Necessary and sufficient conditions for the well r²/(1 + r)¹⁰ to bind

In the continuum in three dimensions, H = −∇² − g v(r) (ħ = 1, mass ½), with v(r) = r²/(1 + r)¹⁰. For angular momenta ℓ = 0, 1, 3, 4, 5, 6 and 12, bound the coupling at which the first bound state appears.

Bounds and their coefficients are rounded outwards (lower bounds down, sufficient couplings up). The table of lower bounds and the errors come from the printed numbers.

With t = ln r and λ = ℓ + ½, a sector binds exactly when some w(t), which stands for √r times the radial function, has ∫(w′² + λ²w²) dt < g∫q w² dt, where q = r²v. Hölder's inequality and the sharp Sobolev inequality on the line then require g^p I(p) ≥ C(2λ)^(2p−1), with I(p) = ∫q^p dt and C = p^p Γ(p)²/((p − 1)^(p−1) Γ(2p)) (Glaser–Martin–Grosse–Thirring). p = 1 is Bargmann's condition. Below, y = 1 + r.

I(1) = ∫₁^∞ [1/y⁷ − 3/y⁸ + 3/y⁹ − 1/y¹⁰] dy = 1/6 − 3/7 + 3/8 − 1/9 = 1/504 ≈ 0.00198413, so g ≥ 1008λ
I(5/4) = ∫ r⁴/(1 + r)^(25/2) dr = 256/780045 ≈ 0.000328186, so g ≥ 1579.3λ^(6/5)
I(3/2) = ∫ r⁵/(1 + r)¹⁵ dr = 1/18018 ≈ 0.0000555001, so g ≥ 1755.1λ^(4/3)
I(2) = ∫₁^∞ [1/y¹³ − 7/y¹⁴ + 21/y¹⁵ − 35/y¹⁶ + 35/y¹⁷ − 21/y¹⁸ + 7/y¹⁹ − 1/y²⁰] dy = 1/12 − 7/13 + 3/2 − 7/3 + 35/16 − 21/17 + 7/18 − 1/19 = 1/604656 ≈ 1.65383×10⁻⁶, so g ≥ 1795.7λ^(3/2)
I(3) = ∫₁^∞ [1/y¹⁹ − 11/y²⁰ + 55/y²¹ − 165/y²² + 330/y²³ − 462/y²⁴ + 462/y²⁵ − 330/y²⁶ + 165/y²⁷ − 55/y²⁸ + 11/y²⁹ − 1/y³⁰] dy = 1/18 − 11/19 + 11/4 − 55/7 + 15 − 462/23 + 77/4 − 66/5 + 165/26 − 55/27 + 11/28 − 1/29 = 1/622751220 ≈ 1.60578×10⁻⁹, so g ≥ 1648.9λ^(5/3)
I(4) = 1/603380175840 ≈ 1.65733×10⁻¹², so g ≥ 1512.2λ^(7/4)
I(6) ≈ 1.92621×10⁻¹⁸, so g ≥ 1337.5λ^(11/6)
p → ∞ is Hardy's bound. q peaks at r ≈ 0.667, where dq/dr = −2r³(3r − 2)/(1 + r)¹¹ vanishes, and q ≤ 0.0011944 gives g ≥ 837.24λ².

The resulting lower bounds on g are:
ℓ | p = 1 | 5/4 | 3/2 | 2 | 3 | 4 | 6 | ∞
0 | 504 | 687 | 696.5 | 634 | 519 | 449 | 375 | 209
1 | 1512 | 2569 | 3013 | 3298 | 3241 | 3074 | 2812 | 1883
3 | 3528 | 7101 | 9326 | 11758 | 13303 | 13543 | 13296 | 10256
4 | 4536 | 9601 | 13039 | 17141 | 20224 | 21024 | 21079 | 16954
5 | 5544 | 12215 | 17039 | 23162 | 28257 | 29870 | 30452 | 25326
6 | 6552 | 14926 | 21290 | 29758 | 37329 | 40013 | 41365 | 35373
12 | 12600 | 32715 | 50915 | 79359 | 111013 | 125661 | 137181 | 130818

Martin's s-wave condition is g² ∫v dr ∫r²v dr ≥ 1. Here ∫v dr = 1/7 − 1/4 + 1/9 = 1/252 ≈ 0.00396825 and ∫r²v dr = 1/5 − 2/3 + 6/7 − 1/2 + 1/9 = 1/630 ≈ 0.00158730, so g ≥ 398.

Any trial w gives a sufficient coupling, the left side's integral over the right's. Calogero's has a kink at r = R, and the Sobolev optimizers are smooth.
ℓ = 0: √min(r/R, R/r) with R = 0.65 gives 1/0.0012481, or 802. √sech(ln(r/0.65)) gives (3π/8)/0.00167658, or 702.7.
ℓ = 1: min(r/R, R/r)^(3/2) with R = 0.66 gives 3/0.00066711, or 4498. sech(3 ln(r/0.66)/2) gives 4/0.00119874, or 3337.
ℓ = 3: min(r/R, R/r)^(7/2) with R = 0.66 gives 7/0.00032661, or 21433. sech³(7 ln(r/0.66)/6) gives (64/5)/0.0009448225, or 13547.52.
ℓ = 4: min(r/R, R/r)^(9/2) with R = 0.66 gives 9/0.00025818, or 34860. sech⁵(9 ln(r/0.66)/10) gives (1536/77)/0.000938861, or 21248.
ℓ = 5: min(r/R, R/r)^(11/2) with R = 0.66 gives 11/0.0002130834, or 51623. sech⁵(11 ln(r/0.66)/10) gives (512/21)/0.000800416, or 30460.4.
ℓ = 6: min(r/R, R/r)^(13/2) with R = 0.66 gives 13/0.000181236, or 71730. sech⁵(13 ln(r/0.66)/10) gives (6656/231)/0.000694777, or 41473.
ℓ = 12: min(r/R, R/r)^(25/2) with R = 0.66 gives 25/0.000095178, or 262666. sech⁸(25 ln(r/0.66)/16) gives (163840/2431)/0.000471428, or 142962.

A validated node count gives the true thresholds, and relative errors are measured from the middle of its interval. The table has them for the better upper bound and for the best finite p above. Its last columns share out the latter's loss, unless that is negligible, between the two inequalities, in the true state (uncertified).
ℓ | between | upper bound's error | p | its error | Hölder's share | Sobolev's
0 | 700.83 and 700.84 | 0.27% | 3/2 | 0.62% | 73% | 27%
1 | 3321.3 and 3321.4 | 0.47% | 2 | 0.70% | 58% | 42%
3 | 13546.671 and 13546.672 | 0.0063% | 4 | 0.027% | – | –
4 | 21165.7 and 21165.8 | 0.39% | 6 | 0.41% | 54% | 46%
5 | 30457.94 and 30457.95 | 0.0081% | 6 | 0.020% | – | –
6 | 41423.9 and 41424.0 | 0.12% | 6 | 0.14% | 53% | 47%
12 | 142377.9 and 142378.0 | 0.41% | 6 | 3.7% | 52% | 48%